Three strictly correlated electrons in a nanocrystal of 11 cubes

In continuous space, the density ρ is constant on unit cubes, listed with their lowest corners: A (0,1,0) 0.5, B (1,1,0) 0.15, C (2,1,0) 0.35, D (0,2,0) 0.45, E (1,2,0) 0.25, F (1,3,0) 0.35, G (1,0,1) 0.1, H (0,1,1) 0.45, J (1,1,1) 0.1, K (1,2,1) 0.15, L (1,1,2) 0.15. Pairs at distance d repel with w = 1/d. V is the least mean repulsion of any plan, a joint distribution of the 3 positions with density ρ.

Bounds on V are rounded outwards (lower ones down, upper ones up). Gaps come from the printed numbers.

With ∫rρ = (3.45, 5.95, 2.6) and ∫r²ρ = 22.80, the mean d² of a pair is at most (22.80 − 54.07/3) ≈ 4.78, which would need a fixed centre of mass. As w is falling and convex in d², V ≥ 1.372.

A plan on cell centres becomes a continuous one, with the same distances, when all particles slide together across their cells. This one gives V ≤ 1.677:
probability | cells | d² | repulsion, rounded
0.1 | AEG | 2, 3, 5 | 0.7071 + 0.5774 + 0.4472 = 1.7317
0.15 | AEL | 2, 5, 5 | 0.7071 + 0.4472 + 0.4472 = 1.6015
0.1 | AFJ | 5, 2, 5 | 0.4472 + 0.7071 + 0.4472 = 1.6015
0.15 | AFK | 5, 3, 2 | 0.4472 + 0.5774 + 0.7071 = 1.7317
0.05 | BDF | 2, 4, 2 | 0.7071 + 0.5000 + 0.7071 = 1.9142
0.05 | BDH | 2, 2, 2 | 0.7071 + 0.7071 + 0.7071 = 2.1213
0.05 | BFH | 4, 2, 6 | 0.5000 + 0.7071 + 0.4082 = 1.6153
0.35 | CDH | 5, 5, 2 | 0.4472 + 0.4472 + 0.7071 = 1.6015

For a lower bound, take any plan and round each coordinate up or down at random, independently and without bias, to a mesh of spacing h. That adds a variance of h²/6 on average, so if w″ ≤ κ the repulsion rises by at most κh²/6 for each pair and axis, or 3κh²/2 in all. Lowering 1/d to (3c² − d²)/(2c³) for d < c makes κ = 2/c³. Whatever the plan, each cell's weight goes equally to its corners, giving node occupations m. So for any potential u on the nodes, the rounded plan costs at least the mesh bound, Σmu + min(repulsion − Σu), minimized over all their configurations. For h = 1 and c = 2.4, with an optimal u rounded:
y = 1, z = 0, x = 0, 1, 2, 3: m = 0.0625, 0.08125, 0.0625, 0.04375; u = 0.216, 0.342, 0.268, 0.071
y = 2, z = 0, x = 0, 1, 2, 3: m = 0.11875, 0.16875, 0.09375, 0.04375; u = 0.305, 0.432, 0.357, 0.121
y = 3, z = 0, x = 0, 1, 2: m = 0.05625, 0.13125, 0.075; u = 0.197, 0.321, 0.249
y = 4, z = 0, x = 1, 2: m = 0.04375, 0.04375; u = 0.084, 0.036
y = 0, z = 1, x = 1, 2: m = 0.0125, 0.0125; u = 0.159, 0.105
y = 1, z = 1, x = 0, 1, 2, 3: m = 0.11875, 0.1625, 0.0875, 0.04375; u = 0.272, 0.396, 0.324, 0.119
y = 2, z = 1, x = 0, 1, 2, 3: m = 0.175, 0.25625, 0.125, 0.04375; u = 0.361, 0.504, 0.413, 0.174
y = 3, z = 1, x = 0, 1, 2: m = 0.05625, 0.15, 0.09375; u = 0.25, 0.377, 0.302
y = 4, z = 1, x = 1, 2: m = 0.04375, 0.04375; u = 0.136, 0.083
y = 0, z = 2, x = 1, 2: m = 0.0125, 0.0125; u = 0.051, 0.016
y = 1, z = 2, x = 0, 1, 2: m = 0.05625, 0.1, 0.04375; u = 0.161, 0.255, 0.197
y = 2, z = 2, x = 0, 1, 2: m = 0.05625, 0.10625, 0.05; u = 0.218, 0.342, 0.269
y = 3, z = 2, x = 1, 2: m = 0.01875, 0.01875; u = 0.233, 0.178
y = 1, z = 3, x = 1, 2: m = 0.01875, 0.01875; u = 0.031, 0
y = 2, z = 3, x = 1, 2: m = 0.01875, 0.01875; u = 0.065, 0.031
Rounded down, Σmu is 0.8958 and the minimum is 0.3617, with particles at (1, 3, 0), (2, 1, 1) and (0, 2, 2).

Finer meshes, with upper bounds from sliding plans across cells of side h (the best of which stands for V in gap/V), give
h | nodes | c | mesh bound | 3κh²/2, rounded up | V ≥ | V ≤ | gap/V | time
1 | 42 | 2.4 | 1.257 | 0.218 | 1.039 | 1.677 | 42% | 0.03 s
1/2 | 189 | 2 | 1.398 | 0.094 | 1.304 | 1.527 | 15% | 0.6 s
1/3 | 508 | 1.9 | 1.431 | 0.049 | 1.382 | 1.503 | 8.1% | 8 s

Averages over the finest plan (uncertified):
one electron in | the others' centre | nearest neighbour
A, around (0.5, 1.5, 0.5) | (1.5, 2.2, 1.1) | 1.7
B, around (1.5, 1.5, 0.5) | (0.9, 2.5, 1.1) | 1.7
C, around (2.5, 1.5, 0.5) | (0.6, 2.1, 0.9) | 2.0
D, around (0.5, 2.5, 0.5) | (1.5, 1.7, 1.0) | 1.7
E, around (1.5, 2.5, 0.5) | (0.9, 1.5, 1.2) | 1.7
F, around (1.5, 3.5, 0.5) | (1.0, 1.5, 1.0) | 2.0
G, around (1.5, 0.5, 1.5) | (1.1, 2.5, 0.6) | 2.0
H, around (0.5, 1.5, 1.5) | (1.4, 2.2, 0.5) | 1.7
J, around (1.5, 1.5, 1.5) | (0.9, 2.5, 0.4) | 1.7
K, around (1.5, 2.5, 1.5) | (0.9, 1.7, 0.5) | 1.7
L, around (1.5, 1.5, 2.5) | (0.9, 2.1, 0.5) | 2.1